Proving Temple's hypothesis for ¹Σ⁺, ³Σ⁺ and ³Π in LiHeH₂⁵⁺ (line with spacings R, 3R/2 and R, R = 1.25 bohr)

Two electrons move in the continuum around fixed nuclei: H(1), Li, He and H(2) lie on a line in that order, with spacings R, 3R/2 and R, where R = 1.25. In atomic units Ĥ = h₁ + h₂ + 1/r₁₂, with h = −∇²/2 − 1/r_H(1) − 3/r_Li − 2/r_He − 1/r_H(2). Energies omit the nuclear repulsion, 2/1.25 + 3/1.25 + 6/1.875 + 2/3.125 + 3/3.125 + 1/4.375 ≈ 9.029. The point group is C∞v, of whose rotations about the z axis only multiples of 45° are used to sort the states. In each of the sectors ¹Σ⁺ (totally symmetric), ³Σ⁺ and ³Π (transforming like x), the levels are E₀ ≤ E₁ ≤ …, with each multiplet counted once. How much repulsion must a bound on E₁ keep for Temple's inequality to bound E₀?

Bounds are rounded outwards (lower ones and ρ down, upper ones up). Gaps and widths come from the printed numbers, and the gaps are rounded up.

For a normalized ψ of K symmetrized correlated Gaussians, λ = ⟨Ĥ⟩ is an upper bound and r = (Ĥ − λ)ψ is the residual. If λ < ρ ≤ E₁, then (Ĥ − E₀)(Ĥ − ρ) ≥ 0, which gives Temple's E₀ ≥ λ − ‖r‖²/(ρ − λ). Even with half its kinetic energy, h is certified to stay above −13. So with T the electrons' kinetic energy and any s > 0, Ĥ + c ≥ (T + s)/2 for c = 26 + s/2. Dividing the product by Ĥ + c discounts the residual's short wavelengths, and gives the weighted bound E₀ ≥ λ − μ(ρ + c)/(ρ − λ) for a certified μ ≥ 2⟨r|(T + s)⁻¹|r⟩. Both norms are rounded up far enough to cover the rounding of λ.

The states of h below −1.14 are counted by the eigenvalues above 1 of its Birman–Schwinger kernel. Expanding that in 2024 Sturmians, with a bound on the rest, shows that eigenvalue number 29 is at most 0.976, so there are only 28: 10×σ + 5×π + 3×δ + φ. Gaussian orbitals |i⟩ approximate those, and 5×σ + 2×π more, marked °, allow for correlation. Bounds on their residuals prove h ≥ Σ eᵢ|i⟩⟨i| − 1.14(1 − P), where P projects on all 37. These are the main ones used below, with their radius about the centre of charge, their mean inverse distance from each kind of centre (which shows where they sit) and their e:

orbital | √⟨r²⟩ | ⟨1/r_H(1)⟩ | ⟨1/r_Li⟩ | ⟨1/r_He⟩ | ⟨1/r_H(2)⟩ | e
1σ | 0.987 | 0.80 | 2.99 | 0.54 | 0.32 | −6.695
2σ | 1.31 | 0.34 | 0.59 | 2.03 | 0.78 | −4.698
3σ | 1.93 | 1.24 | 0.90 | 0.52 | 0.39 | −3.273
1π | 1.58 | 0.55 | 0.84 | 0.56 | 0.36 | −2.999
4σ | 2.0 | 0.54 | 0.82 | 0.67 | 0.76 | −2.879
5σ | 2.3 | 0.36 | 0.50 | 0.84 | 0.75 | −2.460
2π | 2.1 | 0.44 | 0.55 | 0.67 | 0.51 | −2.339
6σ | 2.7 | 0.49 | 0.58 | 0.54 | 0.52 | −1.820
3π | 2.9 | 0.44 | 0.48 | 0.39 | 0.34 | −1.726
4π | 2.9 | 0.37 | 0.43 | 0.42 | 0.39 | −1.580
5π | 3.7 | 0.31 | 0.36 | 0.40 | 0.34 | −1.378
12σ° | 2.1 | 0.52 | 0.99 | 1.08 | 0.51 | −0.894
7π° | 2.4 | 0.48 | 0.97 | 0.74 | 0.41 | −0.565

Without repulsion a configuration has its bare energy, the sum of its e. A state with an electron outside P is only known to lie above −6.695 − 1.14 = −7.835, a ceiling on every bound from these orbitals. Bazley's projection restores part of the repulsion: by Cauchy–Schwarz, 1/r₁₂ is at least the operator that is (Q r₁₂ Q)⁻¹ on a set Q of configurations and 0 elsewhere, so that replacement lowers every level. A bound is set either by an eigenvalue of the matrix inside Q or by something left outside. Q starts from the lowest two configurations. Each later step adds the lowest one outside if that holds the bound down, and otherwise the one that gains most at that step. The first few give a certificate: with their bare energies D on a diagonal and a rounded matrix M ≥ Q r₁₂ Q, completing squares in D + M⁻¹ − x leaves as many negative ones as there are eigenvalues below x. That is done with the exact M⁻¹ and shown rounded, without terms under 0.0005, and rounding M and x can leave it a little below the table's row for the same configurations. The conclusions use each table's last row, and not these short certificates. Each table also shows how far below λ the two bounds on E₀ fall with that ρ, rounded up.

¹Σ⁺ has 15·16/2 (σ⊗σ) + 7·8/2 (π⊗π) + 3·4/2 (δ⊗δ) + 1·2/2 (φ⊗φ) = 155 configurations. With K = 256 (56 s), λ = −11.6897100, ‖r‖² = 0.338, s = 5, c = 28.5 and μ = 3.44×10⁻⁶.

added to Q | its bare energy | ρ set by | ρ | ρ − λ | Temple gap | weighted gap
nothing |  | 1σ 2σ | −11.393 | 0.2967100 | 1.14 | 0.0001984
(1σ)² | −6.695 − 6.695 = −13.390 | 1σ 2σ | −11.393 | 0.2967100 | 1.14 | 0.0001984
1σ 2σ | −6.695 − 4.698 = −11.393 | Q's matrix | −10.870 | 0.8197100 | 0.413 | 0.0000740
1σ 4σ | −6.695 − 2.879 = −9.574 | Q's matrix | −10.853 | 0.8367100 | 0.404 | 0.0000726
1σ 3σ | −6.695 − 3.273 = −9.968 | Q's matrix | −10.849 | 0.8407100 | 0.403 | 0.0000723
1σ 6σ | −6.695 − 1.820 = −8.515 | Q's matrix | −10.844 | 0.8457100 | 0.400 | 0.0000719
2σ 3σ | −4.698 − 3.273 = −7.971 | Q's matrix | −10.840 | 0.8497100 | 0.398 | 0.0000715
all 155 |  | Q's matrix | −10.816 | 0.8737100 | 0.387 | 0.0000697

Dropping the repulsion already gives ρ > λ. For the first three, with x = −10.854:

rows of M | rows of M⁻¹, to four decimals | diagonal of D + M⁻¹ − x
0.736  −0.125  −0.194 | 1.4181  0.1163  0.1505 | −1.1179
−0.125  1.957  −0.335 | 0.1163  0.5350  0.0967 | −0.0040
−0.194  −0.335  2.087 | 0.1505  0.0967  0.5087 | 1.7887

The quadratic form is about 1.789(v₃ + 0.084v₁ + 0.054v₂)² − 1.131(v₁ − 0.096v₂)² + 0.0011v₂². Outside Q nothing is below 1σ 3σ at −9.968, so E₁ ≥ −10.854, against the table's −10.853.

³Σ⁺ has 15·14/2 (σ⊗σ) + 7·6/2 (π⊗π) + 3·2/2 (δ⊗δ) = 129 configurations. With K = 256 (39 s), λ = −10.8513288, ‖r‖² = 0.315, s = 5, c = 28.5 and μ = 5.24×10⁻⁶.

added to Q | its bare energy | ρ set by | ρ | ρ − λ | Temple gap | weighted gap
nothing |  | 1σ 3σ | −9.968 | 0.8833288 | 0.357 | 0.0001100
1σ 2σ | −6.695 − 4.698 = −11.393 | 1σ 3σ | −9.968 | 0.8833288 | 0.357 | 0.0001100
1σ 3σ | −6.695 − 3.273 = −9.968 | 1σ 4σ | −9.574 | 1.2773288 | 0.247 | 0.0000777
1σ 4σ | −6.695 − 2.879 = −9.574 | Q's matrix | −9.331 | 1.5203288 | 0.208 | 0.0000661
1σ 6σ | −6.695 − 1.820 = −8.515 | Q's matrix | −9.318 | 1.5333288 | 0.206 | 0.0000656
3σ 4σ | −3.273 − 2.879 = −6.152 | Q's matrix | −9.312 | 1.5393288 | 0.205 | 0.0000654
1σ 12σ° | −6.695 − 0.894 = −7.589 | Q's matrix | −9.309 | 1.5423288 | 0.205 | 0.0000653
all 129 |  | Q's matrix | −9.270 | 1.5813288 | 0.200 | 0.0000638

Dropping the repulsion already gives ρ > λ. For the first three, with x = −9.332:

rows of M | rows of M⁻¹, to four decimals | diagonal of D + M⁻¹ − x
2.001  −0.219  −0.311 | 0.5174  0.0623  0.0699 | −1.5436
−0.219  1.590  0.205 | 0.0623  0.6444  −0.0531 | 0.0084
−0.311  0.205  2.121 | 0.0699  −0.0531  0.4869 | 0.2449

The quadratic form is about −1.544(v₁ − 0.040v₂ − 0.045v₃)² + 0.248(v₃ − 0.203v₂)² + 0.0007v₂². Outside Q nothing is below 1σ 5σ at −9.155, so E₁ ≥ −9.332, against the table's −9.331.

³Π has 15·7 (σ⊗π) + 7·3 (π⊗δ) + 3·1 (δ⊗φ) = 129 configurations. With K = 256 (72 s), λ = −9.00560, ‖r‖² = 0.518, s = 5, c = 28.5 and μ = 3.25×10⁻⁵. This ψ also reaches ³Φ, which Bazley's bound puts above −7.835.

added to Q | its bare energy | ρ set by | ρ | ρ − λ | Temple gap | weighted gap
nothing |  | 1σ 2π | −9.034 | −0.02840 | no bound | no bound
1σ 1π | −6.695 − 2.999 = −9.694 | 1σ 2π | −9.034 | −0.02840 | no bound | no bound
1σ 2π | −6.695 − 2.339 = −9.034 | Q's matrix | −8.567 | 0.43860 | 1.19 | 0.00148
1σ 5π | −6.695 − 1.378 = −8.073 | Q's matrix | −8.557 | 0.44860 | 1.16 | 0.00145
1σ 7π° | −6.695 − 0.565 = −7.260 | Q's matrix | −8.548 | 0.45760 | 1.14 | 0.00142
1σ 4π | −6.695 − 1.580 = −8.275 | Q's matrix | −8.543 | 0.46260 | 1.12 | 0.00141
1π 4σ | −2.999 − 2.879 = −5.878 | Q's matrix | −8.542 | 0.46360 | 1.12 | 0.00140
all 129 |  | Q's matrix | −8.530 | 0.47560 | 1.09 | 0.00137

In this order it takes two configurations to lift ρ above λ. For the first three, with x = −8.557:

rows of M | rows of M⁻¹, to four decimals | diagonal of D + M⁻¹ − x
1.599  −0.309  −0.066 | 0.6443  0.0929  0.0243 | −0.4927
−0.309  2.274  −0.497 | 0.0929  0.4666  0.0652 | −0.0104
−0.066  −0.497  3.649 | 0.0243  0.0652  0.2834 | 0.7674

The quadratic form is about 0.767(v₃ + 0.032v₁ + 0.085v₂)² − 0.493(v₁ − 0.184v₂)² + 0.0008v₂². Outside Q nothing is below 1σ 3π at −8.421, so E₁ ≥ −8.557.

Below, E₀ is enclosed by λ and the smallest gap. Separate Ritz calculations bound E₁ from above. The width of E₀'s enclosure is given relative to the ionization energy (the ion's ground energy, from a separate trial function, less this level's upper bound: −6.693 + 11.689 = 4.996 for ¹Σ⁺, −6.693 + 10.851 = 4.158 for ³Σ⁺, −6.693 + 9.005 = 2.312 for ³Π).

sector | leading configurations of E₀ → E₁ (uncertified) | E₀ | width | E₁ | E₁ − E₀
¹Σ⁺ | (1σ)² (94%) → 1σ 2σ (95%) | [−11.6897797, −11.6897100] | 0.0014% | [−10.816, −10.792] | [0.873, 0.898]
³Σ⁺ | 1σ 2σ (99%) → 1σ 3σ (90%) | [−10.8513926, −10.8513288] | 0.0015% | [−9.27, −9.251] | [1.581, 1.601]
³Π | 1σ 1π (93%) → 1σ 2π (91%) | [−9.00697, −9.00560] | 0.059% | [−8.53, −8.509] | [0.475, 0.498]

The second Ritz value of ψ's Gaussians, −9.236 in ³Σ⁺, is above E₁ and would be a false ρ. The lowest triplet is ³Σ⁺, as the same methods give ³Π ≥ −9.00697, ³Δ ≥ −8.131 and at least −7.835 in every other sector.